Building the Kantorovich potential of four electrons on 13 sites of a body-centred cubic lattice

A finite lattice model has four electrons, at most one per site. With coordinates in units of 1/√3, the sites are A (1,1,0), B (3,1,0), C (2,2,1), D (0,4,1), E (2,4,1), F (1,1,2), G (3,1,2), H (1,3,2), J (3,3,2), K (2,0,3), L (4,0,3), M (2,2,3), P (4,2,3). The Coulomb pair energy 120/r is rounded to w = 120, 104, 73, 63, 60, 48, 46, 42, 35 at squared distances r² = 1, 4/3, 8/3, 11/3, 4, 19/3, 20/3, 8, 12. The mean occupations are ρ = A 0.35, B 0.4, C 0.35, D 0.4, E 0.45, F 0.25, G 0.25, H 0.3, J 0.35, K 0.2, L 0.2, M 0.25, P 0.25. A plan is a mixture of configurations (lists of occupied sites) with these means, and V is the least mean repulsion of any plan. No quantum state with these occupations has less.

The pair energies are
    B   C  D   E   F   G   H   J   K   L   M   P
A 104 120 63  63 104  73  73  60  63  48  63  48
B     120 48  63  73 104  60  73  63  63  63  63
C         73 104 120 120 120 120  73  60 104  73
D            104  63  48 120  63  42  35  60  42
E                 63  63 120 120  46  42  73  60
F                    104 104  73 120  63 120  63
G                         73 104 120 120 120 120
H                            104  63  48 120  63
J                                 63  63 120 120
K                                    104 104  73
L                                         73 104
M                                            104

Given any potential u on the sites, call a configuration's repulsion minus its sum of u its net energy. If c is the lowest of the 715 net energies, averaging gives V ≥ c + Σ u_i ρ_i. Start from the potential of ρ less the one unit of charge nearest the site (its own first), rounded: u = A 201, B 202, C 297, D 173, E 220, F 236, G 259, H 258, J 254, K 185, L 159, M 250, P 192. The lowest is AGHJ, with c = 487 − 201 − 259 − 258 − 254 = −485, so V ≥ −485 + 892.65 = 407.65.

If every lowest configuration has at most k electrons in a set S, but ρ(S) > k, raising u on S by δ gains δ(ρ(S) − k), until a fuller configuration ties. Each step scans many sets for an S with a large gain. It lists the configurations that are lowest, then one that ties with them soonest and its present net energy.
1. S = BDEHMP has ρ = 2.05 but gets 1 from AGHJ. AEGM has 2 there, at 455 − 201 − 220 − 259 − 250 = −475, so δ = 10. Now u = (201, 212, 297, 183, 230, 236, 259, 268, 254, 185, 159, 260, 202), c = −495, V ≥ 418.15.
2. S = ABC has ρ = 1.1 but gets 1 from AEGM, AGHJ, BEFP. BCDM has 2 there, at 468 − 212 − 297 − 183 − 260 = −484, so δ = 11. Now u = (212, 223, 308, 183, 230, 236, 259, 268, 254, 185, 159, 260, 202), c = −506, V ≥ 419.25.
3. S = ACDEFJK has ρ = 2.35 but gets 2 from AEGM, AGHJ, BCDM, BEFP. BDFJ has 3 there, at 393 − 223 − 183 − 236 − 254 = −503, so δ = 3. Now u = (215, 223, 311, 186, 233, 239, 259, 268, 257, 188, 159, 260, 202), c = −512, V ≥ 420.3.
4. S = CEJ has ρ = 1.15 but gets 1 from AEGM, AGHJ, BCDM, BDFJ, BEFP. CDJK has 2 there, at 434 − 311 − 186 − 257 − 188 = −508, so δ = 4. Now u = (215, 223, 315, 186, 237, 239, 259, 268, 261, 188, 159, 260, 202), c = −516, V ≥ 420.9.
5. S = ABDEHKL has ρ = 2.3 but gets 2 from AEGM, AGHJ, BCDM, BDFJ, BEFP, CDJK. AEGH has 3 there, at 465 − 215 − 237 − 259 − 268 = −514, so δ = 2. Now u = (217, 225, 315, 188, 239, 239, 259, 270, 261, 190, 161, 260, 202), c = −520, V ≥ 421.5.
6. S = ABCDEHJLP has ρ = 3.05 but gets at most 3 from AEGH, AEGM, AGHJ, BCDM, BDFJ, BEFP, BHJK, CDJK. AHJL has 4 there, at 396 − 217 − 270 − 261 − 161 = −513, so δ = 7. Now u = (224, 232, 322, 195, 246, 239, 259, 277, 268, 190, 168, 260, 209), c = −541, V ≥ 421.85.
7. S = ABDEGJKLMP has ρ = 3.1 but gets at most 3 from AEGH, AGHJ, AHJL, BCDM, BCHP, BDFJ, BEFP, BHJK, CDJK. AELM has 4 there, at 362 − 224 − 246 − 168 − 260 = −536, so δ = 5. Now u = (229, 237, 322, 200, 251, 239, 264, 277, 273, 195, 173, 265, 214), c = −556, V ≥ 422.35.
8. S = DGLP has ρ = 1.1 but gets at most 1 from AEGH, AELM, AGHJ, AHJL, BCDM, BDFJ, BEFP, BHJK, CDJK. ADGJ has 2 there, at 411 − 229 − 200 − 264 − 273 = −555, so δ = 1. Now u = (229, 237, 322, 201, 251, 239, 265, 277, 273, 195, 174, 265, 215), c = −557, V ≥ 422.45.
9. S = BGKL has ρ = 1.05 but gets 1 from ADGJ, AEGH, AELM, AGHJ, AHJL, BCDM, BDFJ, BEFP, CDJK, CDKP, CDLM. BHJK has 2 there, at 426 − 237 − 277 − 273 − 195 = −556, so δ = 1. Now u = (229, 238, 322, 201, 251, 239, 266, 277, 273, 196, 175, 265, 215), c = −558, V ≥ 422.5.

The lowest configurations can now be mixed into ρ, and such a plan attains the bound:
probability | configuration | repulsion | sum of u
0.25 | BEFP | 63 + 73 + 63 + 63 + 60 + 63 = 385 | 943
0.15 | AEGH | 63 + 73 + 73 + 63 + 120 + 73 = 465 | 1023
0.15 | CDJK | 73 + 120 + 73 + 63 + 42 + 63 = 434 | 992
0.1 | BCDM | 120 + 48 + 63 + 73 + 104 + 60 = 468 | 1026
0.1 | CDLM | 73 + 60 + 104 + 35 + 60 + 73 = 405 | 963
0.05 | ADGJ | 63 + 73 + 60 + 48 + 63 + 104 = 411 | 969
0.05 | AELM | 63 + 48 + 63 + 42 + 73 + 73 = 362 | 920
0.05 | AGHJ | 73 + 73 + 60 + 73 + 104 + 104 = 487 | 1045
0.05 | AHJL | 73 + 60 + 48 + 104 + 48 + 63 = 396 | 954
0.05 | BHJK | 60 + 73 + 63 + 104 + 63 + 63 = 426 | 984
Hence V = 0.25·385 + 0.15·465 + 0.15·434 + 0.1·468 + 0.1·405 + 0.05·411 + 0.05·362 + 0.05·487 + 0.05·396 + 0.05·426 = 422.5, which is 180.7 below the mean field, Σ_{i<j} w_ij ρ_i ρ_j ≈ 603.2. Relative to that 180.7, the gap was 8.2% initially, 1.8% after step 2, 0.55% after step 5, 0.083% after step 7 and 0.028% after step 8.

An error in the potential leaves the bound valid, at this price:
change | a lowest configuration | change in c | change in Σ u_i ρ_i | loss
u_E + 5 | AEGH | −5 | 2.25 | 2.75
u_E − 5 | ADGJ | 0 | −2.25 | 2.25
u_A + 5 | ADGJ | −5 | 1.75 | 3.25
u_A − 5 | BCDM | 0 | −1.75 | 1.75
u_H + 5 | AEGH | −5 | 1.5 | 3.5
u_H − 5 | ADGJ | 0 | −1.5 | 1.5
u_M + 5 | AELM | −5 | 1.25 | 3.75
u_M − 5 | ADGJ | 0 | −1.25 | 1.25